Diffusion coefficient of a generalized exclusion process with up to 2 particles a site

Each site of an infinite chain holds 0 to 2 particles. Strings of adjacent sites change at these rates:
10 ⇌ 01: 1 both ways
11 ⇌ 02: 1/2 forward, 1 back
20 ⇌ 11: 1 forward, 1/2 back
21 ⇌ 12: 1 both ways
In equilibrium the sites are independent, and 0, 1, 2 have probabilities 2/5, 2/5, 1/5. Particles are conserved, so there is no gap: if nothing else is conserved, hydrodynamics predicts that a wave of small wave number k relaxes at the rate Dk². Bound the Green–Kubo coefficient D.

Bounds are rounded outwards (lower ones down, upper ones up). Percentages come from the printed bounds, and the one after “at least” is rounded down.

The density is 4/5, and the particle number's variance per site is χ = 14/25. By the Varadhan–Spohn formula, Dχ is the infimum of ΣPc(d + δG)². The sum is over the forward moves, of probability P, rate c and particle displacement d, and δG is the change in any weighted count G of local patterns. G = 0 gives Dχ ≤ (4/25) + (4/25)(1/2) + (2/25) + (2/25) = 2/5, so D ≤ 5/7.

Upper bounds. Let N count a pattern, with * for any site. Scaling one count optimally removes b²/A, where b = ΣPc·d·δG and A = ΣPc·δG². For G = N(12) − N(21), the flux Pc splits by (d, δG) as (1, −1): 48/625, (1, 0): 126/625, (1, 1): 64/625, (1, 2): 12/625. The distinct gains from a pattern of up to 3 sites that contains no 0, alone or less its mirror image:
G | b | A | D ≤
N(12) | 4/125 | 16/125 | 0.7000
N(112) | 8/625 | 268/3125 | 0.7109
N(122) | 4/625 | 112/3125 | 0.7123
N(12) − N(21) | 8/125 | 32/125 | 0.6858
N(112) − N(211) | 16/625 | 416/3125 | 0.7055
N(122) − N(221) | 8/625 | 32/625 | 0.7086
Together, N(12) − N(21) and N(1*2) − N(2*1) have A = [[160,−40], [−40,192]]/625 and b = (8/125, 0). The weights −A⁻¹b = (−24/91, −5/91) remove b·A⁻¹b, and give D ≤ 0.6842.

Lower bounds. Take other reversible rates a, of either sign, on the same moves, such that forward minus backward rates in a window equal h(window less its last site) − h(window less its first). Then ΣPa·δG = 0 for every G, and Cauchy–Schwarz gives Dχ ≥ (ΣPad)²/Σ(Pa²/c).
With each rule padded to 2 sites, take a = 6 for 10→01, 5 for 11→02, 10 for 20→11, 4 for 21→12. Then h = 6[1] + 10[2], where brackets test a pattern. So Dχ ≥ (72/25)²/(576/25), and D ≥ 9/14.
With each rule padded to 4 sites, take a = 10 for 0100→0010, 10 for 0101→0011, 8 for 0102→0012, 10 for 1100→1010, 10 for 1101→1011, 8 for 1102→1012, 8 for 2100→2010, 8 for 2101→2011, 6 for 2102→2012, 6 for 0110→0020, 7 for 0111→0021, 8 for 0112→0022, 5 for 1110→1020, 6 for 1111→1021, 7 for 1112→1022, 4 for 2110→2020, 5 for 2111→2021, 6 for 2112→2022, 12 for 0200→0110, 10 for 0201→0111, 8 for 0202→0112, 14 for 1200→1110, 12 for 1201→1111, 10 for 1202→1112, 16 for 2200→2110, 14 for 2201→2111, 12 for 2202→2112, 6 for 0210→0120, 8 for 0211→0121, 8 for 0212→0122, 8 for 1210→1120, 10 for 1211→1121, 10 for 1212→1122, 8 for 2210→2120, 10 for 2211→2121, 10 for 2212→2122. Then h = 10[*1*] − 2[*12] + 12[*2*] + 2[*21] + 4[*22] + 2[1*2] − 2[111] − 4[112] + 2[12*] − 4[122] + 2[2*1] + 4[2*2] − 2[21*] − 4[211] − 4[212] + 4[22*] − 4[221] − 8[222]. So Dχ ≥ (508/125)²/(27064/625), and D ≥ 0.6810.

Optimizing over all patterns, or all such rates, within a window:
sites | independent choices of a | D ≥ | D ≤ | seconds
2 | 2 | 0.6428 | 0.6858 | <0.01
3 | 2 | 0.6428 | 0.68412 | 0.01
4 | 8 | 0.6819 | 0.68397 | 0.1
5 | 16 | 0.6825 | 0.68395 | 1
6 | 54 | 0.68374 | – | 0.7

So 0.68374 ≤ D ≤ 0.68395, a width of 0.031% of the upper bound. The uncorrelated estimate G = 0 is too high by at least 4.4%. With the same rates at other densities (a on 5 sites, G on 4):
density | bound from G = 0 | D ≥ | D ≤
20/181 | 0.9096 | 0.9070 | 0.9072
8/25 | 0.8065 | 0.7934 | 0.7941
24/17 | 0.7392 | 0.7134 | 0.7147
180/101 | 0.8488 | 0.8411 | 0.8416